29 particles with the Coulomb repulsion 1/r in a periodic 3D cell

29 identical classical particles lie in a periodic cell of volume 29, which is a cube. They and their images interact by v(r) = 1/r, in a uniform neutralizing background. Enclose e₀, the least value of the energy per particle e.

Bounds are rounded outwards (lower ones down, upper ones up). Gaps come from the printed bounds.

The edges are 3.072, 3.072, 3.072, and the wave exp(2πik·x) with indices (n₁ n₂ n₃) has k² = q/9.439, where q = n₁² + n₂² + n₃². Take Ewald's split v = s + w with s = erfc(√π r)/r, and let a hat denote the Fourier transform. Then e = b + ½ Σ s(r) + ½ Σ m ŵ(k). The first sum is over a particle's partners and images, averaged over particles, and the second over k ≠ 0, with m = |Σ exp(2πik·x)|²/841. The constant is b = [−ŝ(0) − w(0)]/2 = −1.5. Both sums are nonnegative, and a particle's own images give 1.32×10⁻¹⁴, so e₀ ≥ −1.5000.

A Bravais lattice fits if its reciprocal basis has integer indices with determinant ±29. The best found are:
basis | q | first three r (partners) | ½ Σ s | ½ Σ m ŵ | e, at most
(1 2 2) (3 1 −1) (2 −3 0) | 9, 11, 13 | 1.005 (2), 1.065 (2), 1.126 (2) | 0.0302 | 0.0344 | −1.4354
(1 0 3) (3 −1 0) (1 3 1) | 10, 10, 11 | 1.011 (2), 1.027 (2), 1.111 (2) | 0.0312 | 0.0346 | −1.4342
(2 2 −1) (1 0 3) (1 −3 −1) | 9, 10, 11 | 0.999 (2), 1.005 (2), 1.091 (2) | 0.0339 | 0.0384 | −1.4277
(2 −1 −2) (1 0 3) (1 3 −2) | 9, 10, 14 | 0.911 (2), 1.136 (2), 1.146 (2) | 0.0373 | 0.0394 | −1.4233
The best of 304 numerical descents is lower by 0.0018. A particle's nearest partners average 0.069 at 0.95, 0.14 at 0.97, 0.14 at 0.99, 7.38 at 1.01–1.16, 2.34 at 1.18–1.22 and 1.24 at 1.25–1.29, and its verified energy gives e₀ ≤ −1.4372.

Following Delsarte and Yudin, move a function g(x) = Σ g_k cos(2πk·x)/29 from the first sum to the second. Both stay nonnegative if g lies below s summed over images and g_k ≥ −ŵ(k), and the bound rises by [g₀ − g(0)]/2. Linear programs find g, and Taylor bounds on boxes prove the inequality. Gaps are relative to the 0.0628 between b and the upper bound. Unused waves have g_k = 0, so their ½ Σ m ŵ is dropped, which is listed for the best trial on the same scale. The relaxed (dual) optimum can give an unused wave an impossible m ≤ −0.002, and the first with k² < 5.5 is named.
q up to | waves | lower bound | gap | dropped | violated | seconds
3 | 26 | −1.4953 | 93% | 53% | m(2 0 0) = −0.74 | 0.1
6 | 80 | −1.4775 | 64% | 51% | m(2 2 0) = −0.15 | 0.2
11 | 170 | −1.4668 | 47% | 16% | m(3 2 2) = −0.049 | 0.4
22 | 460 | −1.4462 | 14% | under 0.1% | m(4 2 2) = −0.022 | 0.7
34 | 846 | −1.4454 | 13% | under 0.1% | m(4 4 2) = −0.031 | 1.9
46 | 1356 | −1.4454 | 13% | under 0.1% | m(5 4 3) = −0.010 | 3.3
So −1.4454 ≤ e₀ ≤ −1.4372.

Some waves of the best certificate, with m averaged over those related by symmetry (uncertified; 0 means zero within the solvers' tolerance):
indices | number | q | k | ŵ | ŵ + g_k | m, relaxed | m, trial
(1 0 0) | 6 | 1 | 0.325 | 2.15 | 2.17 | 0 | 1×10⁻⁶
(1 1 0) | 12 | 2 | 0.460 | 0.772 | 0.769 | 0 | 1×10⁻⁵
(1 1 1) | 8 | 3 | 0.564 | 0.369 | 0.356 | 0 | 8×10⁻⁵
(2 0 0) | 6 | 4 | 0.651 | 0.198 | 0.183 | 0 | 7×10⁻⁵
(2 1 0) | 24 | 5 | 0.728 | 0.114 | 0.0937 | 0 | 0.0002
(2 1 1) | 24 | 6 | 0.797 | 0.0680 | 0.0482 | 0 | 0.00070
(2 2 0) | 12 | 8 | 0.921 | 0.0262 | 0.00906 | 0 | 0.0038
(2 2 1) | 24 | 9 | 0.976 | 0.0167 | 0.0042 | 0 | 0.015
(3 0 0) | 6 | 9 | 0.976 | 0.0167 | 0.0025 | 0 | 0.0030
(3 1 0) | 24 | 10 | 1.029 | 0.0108 | 0.00041 | 0 | 0.049
(3 1 1) | 24 | 11 | 1.080 | 0.00702 | 0 | 0.19 | 0.15
(2 2 2) | 8 | 12 | 1.128 | 0.00461 | 0 | 0.24 | 0.19
(3 2 0) | 24 | 13 | 1.174 | 0.00305 | 0 | 0.16 | 0.095
(3 2 1) | 48 | 14 | 1.218 | 0.00203 | 0 | 0.052 | 0.050
(4 0 0) | 6 | 16 | 1.302 | 0.000914 | 0 | 0.19 | 0.0063
(4 2 1) | 48 | 21 | 1.492 | 0.000132 | 0.00080 | 0 | 0.050
Over all waves, and from unrounded values, the trial's ½ Σ (ŵ + g_k) m is 50% of the gap, with 12% from (4 2 1), and its pairs' s − g is the rest.

The infinite bcc crystal has e = −1.4442. That lies within the enclosure, so no frustration is proved.